Order of two Bloch levels at M in a hexagonal lattice with space group P6₃

A particle in the infinite continuum has H = −∇² + V, with

V = −0.5 C₁ − 0.5 C₂ − 0.4 C₃
C₁ = [sin x − sin y − sin(x − y)] sin z
C₂ = [sin x − sin y − sin(x − y)] cos z
C₃ = [sin(2x − y) − sin(x − 2y) − sin(x + y)] sin z

The coordinates are the phases bᵢ·r of the cell's reciprocal basis, so ∇² = ∂x² + ∂x∂y + ∂y² + 0.5∂z², with energies in units of ħ²b₁²/2m. Reciprocal vectors G = (h, j, l) have integer entries, and |G|² = h² + hj + j² + 0.5l².

At Bloch vector k = (1/2, 0, 0), sector A is even under (x, y, z) → (−x, −y, z + π). Sector B is odd under (−x, −y, z + π). Bound their lowest levels, E_A and E_B, and Δ = E_B − E_A.

Bounds are rounded outwards (lower ones down, upper ones up), and each term in a sum's upper bound is rounded up. Percentages and bounds on Δ come from the printed numbers.

Term by term V ≥ −(0.5×3 + 0.5×3 + 0.4×3) = −4.2, and subdividing the cell proves V ≥ v = −1.84.

Sector A has symmetrized waves of kinetic energy 0.25, 0.75, 0.75, …, of which 13 are needed.

function | kinetic energy t | mean square
f₁ = cos(x/2) | 0.25 | 1/2
f₂ = sin(x/2) sin z | 0.75 | 1/4
f₃ = sin(x/2) cos z | 0.75 | 1/4
f₄ = sin(3x/2 − y) sin z | 2.25 | 1/4
f₅ = sin(3x/2 − y) cos z | 2.25 | 1/4
f₆ = sin(x/2 + y) sin z | 2.25 | 1/4
f₇ = sin(x/2 + y) cos z | 2.25 | 1/4
f₈ = sin(3x/2) sin z | 2.75 | 1/4
f₉ = sin(3x/2) cos z | 2.75 | 1/4
f₁₀ = sin(3x/2 − 2y) sin z | 3.75 | 1/4
f₁₁ = sin(x/2 − 2y) sin z | 3.75 | 1/4
f₁₂ = sin(5x/2 − y) sin z | 5.25 | 1/4
f₁₃ = sin(3x/2 + y) sin z | 5.25 | 1/4

C₁f₁ = (1/2) f₂ − (1/2) f₄ − (1/2) f₆ + (1/2) f₈
C₂f₁ = (1/2) f₃ − (1/2) f₅ − (1/2) f₇ + (1/2) f₉
C₃f₁ = (1/2) f₄ − (1/2) f₆ − (1/2) f₁₀ − (1/2) f₁₁ + (1/2) f₁₂ − (1/2) f₁₃
Vf₁ = −0.25 f₂ − 0.25 f₃ + 0.05 f₄ + 0.25 f₅ + 0.45 f₆ + 0.25 f₇ − 0.25 f₈ − 0.25 f₉ + 0.2 f₁₀ + 0.2 f₁₁ − 0.2 f₁₂ + 0.2 f₁₃

So f₁ has energy θ = 0.25, and squared couplings (after normalization) w₂ = 0.25²/2 = 0.03125, w₃ = 0.25²/2 = 0.03125, w₄ = 0.05²/2 = 0.00125, w₅ = 0.25²/2 = 0.03125, w₆ = 0.45²/2 = 0.10125, w₇ = 0.25²/2 = 0.03125, w₈ = 0.25²/2 = 0.03125, w₉ = 0.25²/2 = 0.03125, w₁₀ = 0.2²/2 = 0.02, w₁₁ = 0.2²/2 = 0.02, w₁₂ = 0.2²/2 = 0.02 and w₁₃ = 0.2²/2 = 0.02. W = V − v is nonnegative with mean 1.84 in f₁, so Cauchy–Schwarz gives W ≥ |Wf₁⟩⟨Wf₁|/⟨f₁, Wf₁⟩ (Aronszajn). This rank-one term lifts the lowest level of −∇² + v from −1.59 to at least E, for any E between that and the next level, −1.09, at which Σ w/(t + v − E) ≤ 1.84²/(E + 1.59) − 1.84. At E = −1.11 the left side is 0.0625/0.02 + 0.165/1.52 + 0.0625/2.02 + 0.04/3.02 + 0.04/4.52 ≤ 3.125 + 0.109 + 0.031 + 0.014 + 0.009 = 3.288 and the right is at least 5.213, so E_A ≥ −1.11. V averages 0 in f₂, so f₁ + u f₂ has energy (0.25 − 0.25 u + 0.375 u²)/(1 + 0.5 u²), and u = 0.45 gives E_A ≤ 0.20.

Sector B starts at t = 0.25, 0.75, 0.75, …, of which 15 are needed.

function | t | mean square
g₁ = sin(x/2) | 0.25 | 1/2
g₂ = cos(x/2) cos z | 0.75 | 1/4
g₃ = cos(x/2) sin z | 0.75 | 1/4
g₄ = cos(x/2 − y) cos z | 1.25 | 1/4
g₅ = cos(x/2 − y) sin z | 1.25 | 1/4
g₆ = cos(3x/2 − y) cos z | 2.25 | 1/4
g₇ = cos(3x/2 − y) sin z | 2.25 | 1/4
g₈ = cos(x/2 + y) cos z | 2.25 | 1/4
g₉ = cos(x/2 + y) sin z | 2.25 | 1/4
g₁₀ = cos(3x/2) cos z | 2.75 | 1/4
g₁₁ = cos(3x/2) sin z | 2.75 | 1/4
g₁₂ = cos(3x/2 − 2y) sin z | 3.75 | 1/4
g₁₃ = cos(x/2 − 2y) sin z | 3.75 | 1/4
g₁₄ = cos(5x/2 − y) sin z | 5.25 | 1/4
g₁₅ = cos(3x/2 + y) sin z | 5.25 | 1/4

C₁g₁ = (1/2) g₃ − g₅ + (1/2) g₇ + (1/2) g₉ − (1/2) g₁₁
C₂g₁ = (1/2) g₂ − g₄ + (1/2) g₆ + (1/2) g₈ − (1/2) g₁₀
C₃g₁ = (1/2) g₇ − (1/2) g₉ + (1/2) g₁₂ − (1/2) g₁₃ − (1/2) g₁₄ + (1/2) g₁₅
Vg₁ = −0.25 g₂ − 0.25 g₃ + 0.5 g₄ + 0.5 g₅ − 0.25 g₆ − 0.45 g₇ − 0.25 g₈ − 0.05 g₉ + 0.25 g₁₀ + 0.25 g₁₁ − 0.2 g₁₂ + 0.2 g₁₃ + 0.2 g₁₄ − 0.2 g₁₅

Here θ = 0.25, and w₂ = 0.25²/2 = 0.03125, w₃ = 0.25²/2 = 0.03125, w₄ = 0.5²/2 = 0.125, w₅ = 0.5²/2 = 0.125, w₆ = 0.25²/2 = 0.03125, w₇ = 0.45²/2 = 0.10125, w₈ = 0.25²/2 = 0.03125, w₉ = 0.05²/2 = 0.00125, w₁₀ = 0.25²/2 = 0.03125, w₁₁ = 0.25²/2 = 0.03125, w₁₂ = 0.2²/2 = 0.02, w₁₃ = 0.2²/2 = 0.02, w₁₄ = 0.2²/2 = 0.02 and w₁₅ = 0.2²/2 = 0.02. Now W has mean 1.84, and E = −1.11 lies between −1.59 and −1.09. The sum is 0.0625/0.02 + 0.25/0.52 + 0.165/1.52 + 0.0625/2.02 + 0.04/3.02 + 0.04/4.52 ≤ 3.125 + 0.481 + 0.109 + 0.031 + 0.014 + 0.009 = 3.769, against 1.84²/0.48 − 1.84 ≥ 5.213, so E_B ≥ −1.11. V averages 0 in g₄, so g₁ + u g₄ has energy (0.25 + 0.5 u + 0.625 u²)/(1 + 0.5 u²), and u = −0.45 gives E_B ≤ 0.14.

So far −1.31 ≤ Δ ≤ 1.25, which leaves the order open. Now let P project on a sector's n functions of least kinetic energy, listed above or not. Ritz's upper bound ignores the rest. Schur's lower bound keeps the couplings to them, but lowers V to −1.84 among them. Aronszajn's lowers W = V + 1.84 ≥ 0 to WP(PWP)⁻¹PW, and also bounds the second level, which Temple's inequality needs.

sector | n | Ritz (upper) | Schur | Aronszajn | Temple | (upper − best lower)/splitting | time
A | 1 | 0.25 | −1.15 | −1.11 | no bound | 2442% | 5 ms
A | 4 | 0.06 | −0.62 | −0.60 | no bound | 1185% | 5 ms
A | 15 | −0.06 | −0.21 | −0.19 | −0.90 | 233% | 6 ms
A | 35 | −0.125 | −0.141 | −0.140 | −0.283 | 27% | 10 ms
A | 77 | −0.13557 | −0.13629 | −0.13627 | −0.14915 | 1.3% | 23 ms
A | 170 | −0.136142 | −0.136168 | −0.136168 | −0.136916 | 0.047% | 0.1 s
A | 228 | −0.1361622 | −0.1361650 | −0.1361649 | −0.1362661 | 0.0048% | 0.1 s
B | 1 | 0.25 | −1.17 | −1.11 | no bound | 2442% | 2 ms
B | 4 | 0.15 | −0.88 | −0.74 | no bound | 1598% | 3 ms
B | 15 | −0.12 | −0.26 | −0.24 | −0.54 | 216% | 4 ms
B | 35 | −0.178 | −0.198 | −0.197 | −0.279 | 34% | 7 ms
B | 77 | −0.19106 | −0.19202 | −0.19199 | −0.20107 | 1.7% | 18 ms
B | 170 | −0.191831 | −0.191851 | −0.191851 | −0.192168 | 0.036% | 72 ms
B | 228 | −0.1918452 | −0.1918488 | −0.1918487 | −0.1919217 | 0.0063% | 0.1 s

Hence −0.0556865 ≤ Δ ≤ −0.0556803, and B is lower. The table's percentages take the splitting as 0.0556834. Among all the levels at this k (uncertified), E_A is band 2 and E_B is band 1.

First-order perturbation theory gives Δ = 0, missing the splitting. Second order gives 0.25 − 0.0625/0.5 − 0.165/2 − 0.0625/2.5 − 0.04/3.5 − 0.04/5 ≈ −0.002 for A, which is provably too high, by about 241% of |Δ|. For B it gives 0.25 − 0.0625/0.5 − 0.25/1 − 0.165/2 − 0.0625/2.5 − 0.04/3.5 − 0.04/5 ≈ −0.252, which is provably too low, by about 108% of |Δ|.

Against E_B ≈ −0.1918, at n = 15 the Ritz value, −0.1282, is 0.0636 too high and the Schur bound, −0.2541, is 0.0623 too low. The omitted part of the state has mean kinetic energy 3.4 and mean potential −0.3 (uncertified), where the bound assumes −1.84. Giving every omitted function the least of their kinetic energies, 2.75, makes the Schur bound −0.3200, which multiplies its error by 2.1. Using the floor −4.2 instead makes the Schur bound −1.5653, which multiplies its error by 22.